Two-electron density-matrix bounds for As₂, (10e, 8o)

The bond length is set to 2.09 Å. H is the Coulomb Hamiltonian of 10 electrons in the 8 natural orbitals of a ¹Ag CASSCF/cc-pVDZ solution, with 28 inner orbitals (7 ag, 1 b₁g, 3 b₂g, 3 b₃g, 1 au, 7 b₁u, 3 b₂u, 3 b₃u) kept full. This finite model is defined by its integrals in double precision, and its lower bounds say nothing about the continuum.

Orbitals (D2h labels; main atomic weights):
1 (ag): mainly s (σ); As 4s 98%
2 (b₁u): mainly s (σ); As 4s 78%, As 4p 22%
3 (ag): σ; As 4p 96%
4 (b₂u), 5 (b₃u): π; As 4p 99%
6 (b₂g), 7 (b₃g): π*; As 4p 99%
8 (b₁u): σ*; As 4p 73%, As 4s 20%

The determinant Φ with occupations |22222000⟩ lies at −4468.3458 hartree. E is H's lowest singlet eigenvalue, in millihartree (mEh) from there, and −E will be called the correlation energy. How closely does each positivity condition bound E, and what does it forbid?

Energy bounds are rounded outwards (lower ones down, upper ones up). The gaps and percentages that follow come from the printed numbers, and are rounded down where marked ≥.

⟨H⟩ is linear in the one- and two-electron density matrices (the moments), so its minimum under conditions that every state obeys is a lower bound, here certified in interval arithmetic. The minimizing moments are called the optimum. With annihilators a, occupations n = a†a and their total N, ⟨B†B⟩ ≥ 0 for any linear combination B of monomials aa (D), a†a† (Q) or a†a (G). For aaa (T1) or a†aa (T2), the three-electron terms cancel in ⟨B†B + BB†⟩ ≥ 0. The moments are spin-invariant, and obey the sum rules ⟨X(N − 10)⟩ = ⟨XS_z⟩ = 0 for X = 1 or a†a. So the 10 electrons form 15 singlet and 30 triplet pairs, and the 6 holes 6 and 9. The 202 distinct moments fill blocks of these sizes.
operators | Ag | B₁g | B₂g | B₃g | Au | B₁u | B₂u | B₃u
D, Q, spin 0 | 10 | 2 | 4 | 4 | 2 | 6 | 4 | 4
D, Q, spin 1 | 2 | 2 | 4 | 4 | 2 | 6 | 4 | 4
G, spin 0 | 12 | 4 | 8 | 8 | 4 | 12 | 8 | 8
G, spin 1 | 12 | 4 | 8 | 8 | 4 | 12 | 8 | 8
T1, spin 1/2 | 26 | 16 | 21 | 21 | 16 | 26 | 21 | 21
T1, spin 3/2 | 6 | 8 | 7 | 7 | 8 | 6 | 7 | 7
T2, spin 1/2 | 80 | 48 | 64 | 64 | 48 | 80 | 64 | 64
T2, spin 3/2 | 32 | 24 | 28 | 28 | 24 | 32 | 28 | 28

H couples Φ by V = 93 mEh to a function with occupations |22220200⟩ that lies Δ = 352 above it, so those two alone reach about Δ/2 − √(V² + Δ²/4) = −23. Full CI (176 ¹Ag functions) gives a state Ψ with the leading weights |22222000⟩ 0.883, |22220200⟩ 0.026, |22202020⟩ 0.026, |22211110⟩ 0.026, |22121101⟩ 0.0086, |22112011⟩ 0.0086 and occupations 1.994, 1.987, 1.969, 1.900, 1.900, 0.107, 0.107, 0.034. Ψ proves E ≤ −94.829 and is numerically exact, so a lower bound's gap to that is its own slack. Among cheaper upper bounds, CISD (30 functions) gives −85.0, CISDT (63 functions) gives −86.2 and CISDTQ (137 functions) gives −94.49.

In the ladder, Pauli caps each spin orbital at one electron. An eigenvalue is the least value of a condition's mean square over B with coefficients of norm 1, and the last column has those below −10⁻⁵ of the next two conditions, at each optimum.
conditions | E ≥ | gap | gap over −E | seconds | eigenvalues
D | −5777 | 5682.171 | 5992% | 0.06 | Q −3.8, G −19
D+Pauli | −3663 | 3568.171 | 3763% | 0.08 | Q −1.0, G −6.4
DQ | −537 | 442.171 | 466% | 0.1 | G −1.5, T1 −0.36
DG | −138.9 | 44.071 | 46% | 0.1 | Q −0.13, T1 −0.11
DQG | −103.95 | 9.121 | 9.6% | 0.2 | T1 −0.0072, T2 −0.011
DQG+T1 | −101.46 | 6.631 | 7.0% | 0.4 | T2 −0.0068
DQG+T2 | −95.751 | 0.922 | 0.97% | 1.5 | –
DQG+T1+T2 | −95.751 | 0.922 | 0.97% | 1.7 | –

D alone lets orbital 2 [mainly s (σ)] hold 4.76 electrons, and Pauli closes 37% of the D gap.

The D+Pauli optimum violates Q, for example on orbitals 1, 2 [mainly s (σ)]. Take B₁ = a†₁↑a†₁↓ and B₂ = a†₂↑a†₂↓.
rounded mean of | Ψ | D+Pauli
B₁†B₁ = (1−n₁↑)(1−n₁↓) = 1 − n₁↑ − n₁↓ + n₁↑n₁↓ | 0.001 | 1.162
B₂†B₂ = (1−n₂↑)(1−n₂↓) = 1 − n₂↑ − n₂↓ + n₂↑n₂↓ | 0.006 | 0.272
B₁†B₂ = a₁↓a₁↑a†₂↑a†₂↓ = a†₂↑a†₂↓a₁↓a₁↑ | 0.003 | −1.648
For B = B₁ + B₂, the last column gives ⟨B†B⟩ = 1.162 + 0.272 − 2×1.648 = −1.862, against 0.013 in Ψ. In all, Q closes 88% of the D+Pauli gap. Imposing this 2×2 block alone gives E ≥ −3586, or 2.5% of the gain from Q. All of Q on these 2 orbitals gives E ≥ −3484, or 5.7% of that gain.

The DQ optimum violates G, for example on orbitals 4, 5 [π] and 6, 7 [π*]. Take B₁ = a†₆↓a₅↓, B₂ = a†₄↑a₇↑ and B₃ = a†₅↑a₆↑.
rounded mean of | Ψ | DQ
B₁†B₁ = n₅↓(1−n₆↓) = n₅↓ − n₅↓n₆↓ | 0.942 | 0.778
B₂†B₂ = (1−n₄↑)n₇↑ = n₇↑ − n₄↑n₇↑ | 0.046 | 0.209
B₃†B₃ = (1−n₅↑)n₆↑ = n₆↑ − n₅↑n₆↑ | 0.046 | 0.209
B₁†B₂ = a†₅↓a₆↓a†₄↑a₇↑ = −a†₄↑a†₅↓a₇↑a₆↓ | −0.096 | −0.401
B₁†B₃ = a†₅↓a₆↓a†₅↑a₆↑ = a†₅↑a†₅↓a₆↓a₆↑ | −0.166 | −0.420
B₂†B₃ = a†₇↑a₄↑a†₅↑a₆↑ = −a†₅↑a†₇↑a₆↑a₄↑ | 0.035 | 0.000
For B = B₁ + B₂ + B₃, the last column gives ⟨B†B⟩ = 0.778 + 0.209 + 0.209 − 2×0.401 − 2×0.420 + 2×0.000 = −0.446, against 0.580 in Ψ. In all, G closes 98% of the DQ gap. Imposing this 3×3 block alone gives E ≥ −529, or 1.8% of the gain from G. All of G on these 4 orbitals gives E ≥ −399, or 32% of that gain.

The DG optimum violates Q, for example on orbitals 4, 5 [π]. For B = a†₄↑a†₅↑, B†B = (1−n₄↑)(1−n₅↑) = 1 − n₄↑ − n₅↑ + n₄↑n₅↑ has the mean 0.006 in Ψ, but −0.018 in that optimum. In all, Q closes 79% of the DG gap. Imposing this inequality alone gives E ≥ −138.1, or 2.3% of the gain from Q. All of Q on these 2 orbitals gives E ≥ −138.1, or 2.3% of that gain.

The DQG optimum violates T1, for example on orbitals 2 [mainly s (σ)], 3 [σ] and 8 [σ*]. For B = a₈↑a₃↑a₂↑ (braces are anticommutators), {B†, B} = n₂↑n₃↑n₈↑ + (1−n₂↑)(1−n₃↑)(1−n₈↑) = 1 − n₂↑ − n₃↑ − n₈↑ + n₂↑n₃↑ + n₂↑n₈↑ + n₃↑n₈↑ has the mean 0.0023 in Ψ, but −0.0014 in that optimum. In all, T1 closes 27% of the DQG gap. Imposing this inequality alone gives E ≥ −103.91, or 1.6% of the gain from T1. All of T1 on these 3 orbitals gives E ≥ −103.87, or 3.2% of that gain.

The DQG optimum violates T2, for example on orbitals 4, 5 [π] and 7 [π*]. Take B₁ = a†₅↑a₇↑a₄↑ and B₂ = a†₅↓a₇↓a₄↑.
rounded mean of | Ψ | DQG
{B₁†, B₁} = n₄↑(1−n₅↑)n₇↑ + (1−n₄↑)n₅↑(1−n₇↑) = n₅↑ − n₄↑n₅↑ + n₄↑n₇↑ − n₅↑n₇↑ | 0.0073 | 0.0081
{B₂†, B₂} = n₄↑(1−n₅↓)n₇↓ + (1−n₄↑)n₅↓(1−n₇↓) | 0.0091 | 0.0034
{B₁†, B₂} = −[n₄↑ + (1−n₄↑)]a†₅↓a†₇↑a₇↓a₅↑ = −a†₅↓a†₇↑a₇↓a₅↑ | −0.0043 | −0.0076
In the last column the cross term's size exceeds the Cauchy–Schwarz limit √(0.0081×0.0034) = 0.0052. For B = B₁ + B₂, ⟨B†B + BB†⟩ = 0.0081 + 0.0034 − 2×0.0076 = −0.0037, against 0.0078 in Ψ. In all, T2 closes 90% of the DQG gap. Imposing this 2×2 block alone gives E ≥ −103.91, or 0.5% of the gain from T2. All of T2 on these 3 orbitals gives E ≥ −103.91, or 0.5% of that gain.

The DQG+T1 optimum violates T2, for example on orbitals 3 [σ], 6, 7 [π*] and 8 [σ*]. Take B₁ = a†₇↓a₇↑a₃↑, B₂ = a†₆↓a₆↑a₃↑ and B₃ = a†₈↓a₈↑a₃↑.
rounded mean of | Ψ | DQG+T1
{B₁†, B₁} = n₃↑n₇↑(1−n₇↓) + (1−n₃↑)(1−n₇↑)n₇↓ = n₇↓ + n₃↑n₇↑ − n₃↑n₇↓ − n₇↑n₇↓ | 0.0200 | 0.0222
{B₂†, B₂} = n₃↑n₆↑(1−n₆↓) + (1−n₃↑)(1−n₆↑)n₆↓ | 0.0200 | 0.0222
{B₃†, B₃} = n₃↑n₈↑(1−n₈↓) + (1−n₃↑)(1−n₈↑)n₈↓ | 0.0020 | 0.0003
{B₁†, B₂} = [n₃↑ + (1−n₃↑)]a†₆↓a†₇↑a₇↓a₆↑ = a†₆↓a†₇↑a₇↓a₆↑ | −0.0101 | −0.0141
{B₁†, B₃} = [n₃↑ + (1−n₃↑)]a†₇↑a†₈↓a₈↑a₇↓ = a†₇↑a†₈↓a₈↑a₇↓ | −0.0020 | −0.0026
{B₂†, B₃} = [n₃↑ + (1−n₃↑)]a†₆↑a†₈↓a₈↑a₆↓ = a†₆↑a†₈↓a₈↑a₆↓ | −0.0020 | −0.0026
For B = B₁ + B₂ + 3B₃, the last column gives ⟨B†B + BB†⟩ = 0.0222 + 0.0222 + 9×0.0003 − 2×0.0141 − 6×0.0026 − 6×0.0026 = −0.0123, against 0.0138 in Ψ. In all, T2 closes 86% of the DQG+T1 gap. Imposing this 3×3 block alone gives E ≥ −101.34, or 2.1% of the gain from T2. All of T2 on these 4 orbitals gives E ≥ −101.34, or 2.1% of that gain.

The optima's moments, here and above, are uncertified. In this selection, n with no arrow counts both spins, and S is an orbital's spin.
rounded mean of | Ψ | DQG+T1+T2 | DQG+T1 | DQG | DQ
n₁ | 1.994 | 1.994 | 1.991 | 1.989 | 1.982
n₂ | 1.987 | 1.987 | 1.983 | 1.981 | 1.939
n₃ | 1.969 | 1.969 | 1.963 | 1.960 | 1.597
n₄, n₅ | 1.900 | 1.897 | 1.889 | 1.887 | 1.582
n₆, n₇ | 0.107 | 0.111 | 0.123 | 0.128 | 0.443
n₈ | 0.034 | 0.035 | 0.039 | 0.039 | 0.431
a†₇↑a†₇↓a₄↓a₄↑ | −0.166 | −0.167 | −0.173 | −0.178 | −0.420
a†₈↑a†₈↓a₃↓a₃↑ | −0.064 | −0.065 | −0.075 | −0.084 | −0.416
a†₆↑a†₆↓a₂↓a₂↑ | −0.050 | −0.050 | −0.057 | −0.058 | −0.082
S₄·S₇ | −0.018 | −0.017 | −0.019 | −0.017 | 0.000
S₄·S₅ | −0.015 | −0.017 | −0.022 | −0.024 | −0.011

So −95.751 ≤ E ≤ −94.829. CISD provably holds at least 85.0/103.95 ≥ 81.7% of the correlation energy by DQG, and 85.0/95.751 ≥ 88.7% by DQG+T1+T2.